Delsarte–Yudin bounds for 98 axes on ℝP³ with the Gaussian core exp(−12r²)

N = 98 undirected axes in ℝ⁴ act as classical particles. Two at an angle θ have the distance r = sin θ. (As unit quaternions they are orientations of a rigid body, and θ is half the rotation angle.) The energy E sums exp(−12r²) over all 4753 pairs, and E₀ is its minimum.

Bounds are rounded outwards (lower ones down, upper ones up). Gaps come from the printed bounds.

With t = cos²θ, a pair has f(t) = exp(12t − 12). The zonal polynomials of ℝP³ are P₁ = (4t − 1)/3, P₂ = (16t² − 12t + 1)/5, P₃ = (64t³ − 80t² + 24t − 1)/7, P₄ = (256t⁴ − 448t³ + 240t² − 40t + 1)/9, P₅ = (1024t⁵ − 2304t⁴ + 1792t³ − 560t² + 60t − 1)/11, … By the addition theorem, each structure factor S_k = 1 + (1/49) Σ_pairs P_k(t) is a sum of squares. For h = Σ c_k P_k,
E = 4802 c₀ − 49 h(1) + Σ_pairs (f − h) + 49 Σ_(k≥1) c_k S_k,
so E₀ ≥ 4802 c₀ − 49 h(1) if h ≤ f and c₁, c₂, … ≥ 0.

Where should h touch f? The uniform moments are ⟨t^j⟩ = 1/4, 1/8, 5/64, 7/128, 21/512, 33/1024, 429/16384, … If S₁ to S_m vanished, a particle's 97 partners would have Σ t^j = 98⟨t^j⟩ − 1 = 47/2, 45/4, 213/32, 279/64, 773/256, 1105/512, 12829/8192, … up to j = m. Rule m, the Gauss or Radau quadrature for these sums, puts w partners at each root t of a polynomial. As f's derivatives are nonnegative, its Hermite interpolant there is an h ≤ f. Each has c_k ≥ 0, and proves E₀ ≥ 49 Σ w f. The last column is the rule's own 1 + Σ w P_(m+1)(t), which no real configuration can make negative. All entries are calculated from the unrounded t and w.
m | polynomial | t (w) | f(t) | lower bound | S_(m+1)
1 | 194t − 47 | 0.242 (97) | 0.0001125 | 0.5 | −18
2 | t(94t − 45) | 0 (47.91), 0.479 (49.09) | 6.144×10⁻⁶, 0.001920 | 4.6 | −12
3 | 704t² − 498t + 39 | 0.090 (68.97), 0.618 (28.03) | 1.802×10⁻⁵, 0.01018 | 14.0 | −7.8
4 | t(208t² − 192t + 33) | 0 (31.18), 0.228 (47.66), 0.695 (18.16) | 6.144×10⁻⁶, 9.521×10⁻⁵, 0.02564 | 23.04 | −4.8
5 | 288t³ − 320t² + 84t − 3 | 0.042 (49.44), 0.337 (33.91), 0.732 (13.65) | 1.020×10⁻⁵, 0.0003491, 0.04021 | 27.50 | −1.7
6 | t(336t³ − 408t² + 130t − 9) | 0 (19.06), 0.096 (37.24), 0.378 (28.14), 0.741 (12.56) | 6.144×10⁻⁶, 1.938×10⁻⁵, 0.0005715, 0.04460 | 28.278 | 3.4
At m = 7, 1792t⁴ − 1120t³ − 480t² + 260t − 11 has a root outside (0, 1). Rule 6 has S₈ = 4.5, S₉ = −4.7, S₁₀ = 2.9, S₁₁ = 0.26, S₁₂ = 1.5.

For an explicit h of degree 4, round the nodes to 0, 0.2, 0.2, 0.7, 0.7 (doubled where h is tangent). Calculated unrounded and shown to 6 decimals, f's divided differences are
order 0: 0.000006, 0.000068, 0.000068, 0.027324, 0.027324
order 1: 0.000308, 0.000813, 0.054512, 0.327885
order 2: 0.002524, 0.107398, 0.546745
order 3: 0.149821, 0.878694
order 4: 1.041247
h = 0.000006 + 0.000308t + 0.002524t(t − 0.2) + 0.149821t(t − 0.2)² + 1.041247t(t − 0.2)²(t − 0.7)
= 0.000006 − 0.023359t + 0.275795t² − 0.995552t³ + 1.041247t⁴
= 0.007807 + 0.059276 P₁ + 0.104036 P₂ + 0.090413 P₃ + 0.036606 P₄.
Here f − h = t(t − 0.2)²(t − 0.7)² f⁽⁵⁾(ξ)/120 ≥ 0, h(1) = 0.298138 and E₀ ≥ 22.8.

Rule 6 violates S₉ ≥ 0. Linear programs go further, with h ≤ f proved in interval arithmetic.
degree | k > 6 held at S_k ≈ 0 | nearest shells t (w) with w ≥ 0.01, uncertified | lower bound | next S_k ≤ −0.002 (k ≤ 22) | seconds
9 | 9 | 0.151 (24.57), 0.394 (25.01), 0.742 (12.33) | 28.373 | S₁₀ = −2.6 | 0.07
10 | 9, 10 | 0.237 (18.83), 0.419 (19.29), 0.744 (12.1) | 28.443 | S₁₁ = −0.68 | 0.08
11 | 9, 10, 11 | 0.264 (18.55), 0.429 (16.95), 0.744 (12.04) | 28.456 | S₁₄ = −0.80 | 0.07
14 | 9, 10, 11, 14 | 0.268 (18.32), 0.43 (16.69), 0.744 (12.04) | 28.457 | S₁₇ = −0.87 | 0.09
22 | 9, 10, 11, 14, 17, 20 | 0.269 (18.13), 0.43 (16.61), 0.744 (12.04) | 28.457 | – | 0.1

The best of 1000 numerical descents has, numerically, 19 kinds of site, with t from 0 to 0.790. Its verified energy gives 28.457 ≤ E₀ ≤ 28.804. Relative to the upper bound, the gap is 98% at degree 1, 84% at 2, 51% at 3, 20% at 4, 4.5% at 5, 1.8% at 6, 1.5% at 9, 1.3% at 10, 1.2% at 11, 1.2% at 14 and 1.2% at 22.

Of the remaining gap of 0.347, Σ (f − h) supplies 34.7% (all shares are uncertified, and from unrounded values). Here the trial's pairs are assigned to the relaxed optimum's nearest shell in t:
r | partners, relaxed | partners, trial | share of gap
0.506 | 12.0 | 12.61 | 32.9%
0.755 | 16.6 | 17.63 | 1.7%
0.855 | 18.1 | 16.96 | 0.1%
0.947 | 12.2 | 9.73 | under 0.1%
0.972 | 19.7 | 21.37 | under 0.1%
0.995 | 15.6 | 11.29 | under 0.1%
1.000 | 2.67 | 7.41 | under 0.1%
The S_k supply 65.3%, with 6.3% from those that the next table leaves out. Forbidding P_k at degree 22 adds the last column to the relative gap. A 0 means zero within the solvers' tolerance.
k | c_k | relaxed S_k | trial S_k | share of gap | loss
1 | 0.0879 | 0 | 0.00020 | 0.2% | 99%
2 | 0.159 | 0 | 0.0012 | 2.8% | 94%
4 | 0.114 | 0 | 0.0010 | 1.6% | 45%
5 | 0.0525 | 0 | 0.013 | 9.6% | 17%
6 | 0.0134 | 0 | 0.19 | 35.6% | 1.5%
7 | 0 | 4.3 | 4.1 | 0% | 0
8 | 0 | 1.3 | 1.0 | 0% | 0
9 | 0.00185 | 0 | 0.12 | 3.1% | 0.57%
10 | 0.00163 | 0 | 0.26 | 6.1% | 0.28%

No slack term can exceed the gap, so a ground state has every r ≥ 0.07 (by interval bounds on the last f − h; the trial's least is 0.459) and S₁ ≤ 0.347/(49c₁) ≤ 0.081.